Six particles with a nuclear force without exchange: the lowest level of each permutation symmetry

Six particles of equal mass move in the three-dimensional continuum at zero total momentum, with H = Σpᵢ²/2m + Σv(rᵢⱼ) over 15 pairs and v(r) = −32 exp(−(r/2)²). Units are MeV and fm, with ħ²/m = 41.47. Functions of their positions are sorted by Young diagrams, from the symmetric [6] to the antisymmetric [1,1,1,1,1,1]. Bound the bottom E of the spectrum for each diagram with at most four columns (as spin and isospin require of nucleons). Which orderings follow?

Bounds are rounded outwards (lower ones down, upper ones up). Gaps come from the printed numbers.

Pairs. At zero total momentum H is the sum over pairs of ap² + v with a = 82.94/6 (Hall–Post), so an even pair is above that operator's lowest even level, and an odd pair above its lowest odd one (0 if there is none). These are at least −7.495 and 0. On average, even pairs outnumber odd ones by the diagram's content, Σ(column − row).
Stars. H is also half the sum, over each choice of a central particle, of the others moving independently around it in ap² + v with a = 41.47/5 (Lévy-Leblond). They must fill its levels as if each column of the diagram were one kind of fermion. Let Fₙ be the sum of the lowest n states; labels such as 1p count the levels within a partial wave. A column of length n then contributes [(6 − n)Fₙ + nFₙ₋₁]/2. The lowest states are at or above −11.699 (1s), −1.780 (1p ×3) and 0 (the continuum).
diagram | content | even, odd pairs | pairs: E ≥
[4,2] | 5 | 10, 5 | −75.0
[4,1,1] | 3 | 9, 6 | −67.5
[3,3] | 3 | 9, 6 | −67.5
[3,2,1] | 0 | 7.5, 7.5 | −56.3
[3,1,1,1] | −3 | 6, 9 | −45.0
[2,2,2] | −3 | 6, 9 | −45.0
[2,2,1,1] | −5 | 5, 10 | −37.5
[2,1,1,1,1] | −9 | 3, 12 | −22.5
[1,1,1,1,1,1] | −15 | 0, 15 | 0
Stars beat pairs for none of these; for [1,1,1,1,1,1] they give 3 F₅ ≥ −51.2.

Upper bounds come from one determinant for each column, a product that has exactly that symmetry because the columns fill nested sets of oscillator orbitals, the lowest being exp(−r²/2s), filled in the order x, y, z, xx, xy, xz, yy, …. With Q quanta, their internal kinetic energy is 41.47(Q + 7.5)/2s, and their potential energy is a sum of Talmi integrals Iₖ, the means of v in the densities r²ᵏ exp(−r²/2s). The gap to the best lower bound is relative to the size of the lower bound. Where no s binds, separated particles give 0.
diagram | Q | ⟨V⟩ | s | E ≤ | gap
[4,2] | 2 | (39/4)I₀ + (9/2)I₁ + (3/4)I₂ | 1.52 | −42.3 | 44%
[4,1,1] | 2 | 9I₀ + 6I₁ | 1.51 | −40.4 | 40%
[3,3] | 3 | (33/4)I₀ + (9/2)I₁ + (9/4)I₂ | 1.87 | −16.4 | 76%
[3,2,1] | 3 | 7I₀ + 7I₁ + I₂ | 1.83 | −12.9 | 77%
[3,1,1,1] | 3 | 6I₀ + 9I₁ | 1.81 | −10.2 | 77%
[2,2,2] | 4 | 5I₀ + 8I₁ + 2I₂ | – | 0 | –
[2,2,1,1] | 4 | (17/4)I₀ + (19/2)I₁ + (5/4)I₂ | – | 0 | –
[2,1,1,1,1] | 5 | (23/8)I₀ + (95/8)I₁ − (19/8)I₂ + (21/8)I₃ | – | 0 | –
[1,1,1,1,1,1] | 7 | (29/2)I₁ − 5I₂ + (11/2)I₃ | – | 0 | –

What follows. The bounds order 9 of the 36 pairs of diagrams: [4,2] and [4,1,1] are below [2,2,1,1], [2,1,1,1,1] and [1,1,1,1,1,1]; [3,3], [3,2,1] and [3,1,1,1] are below [1,1,1,1,1,1].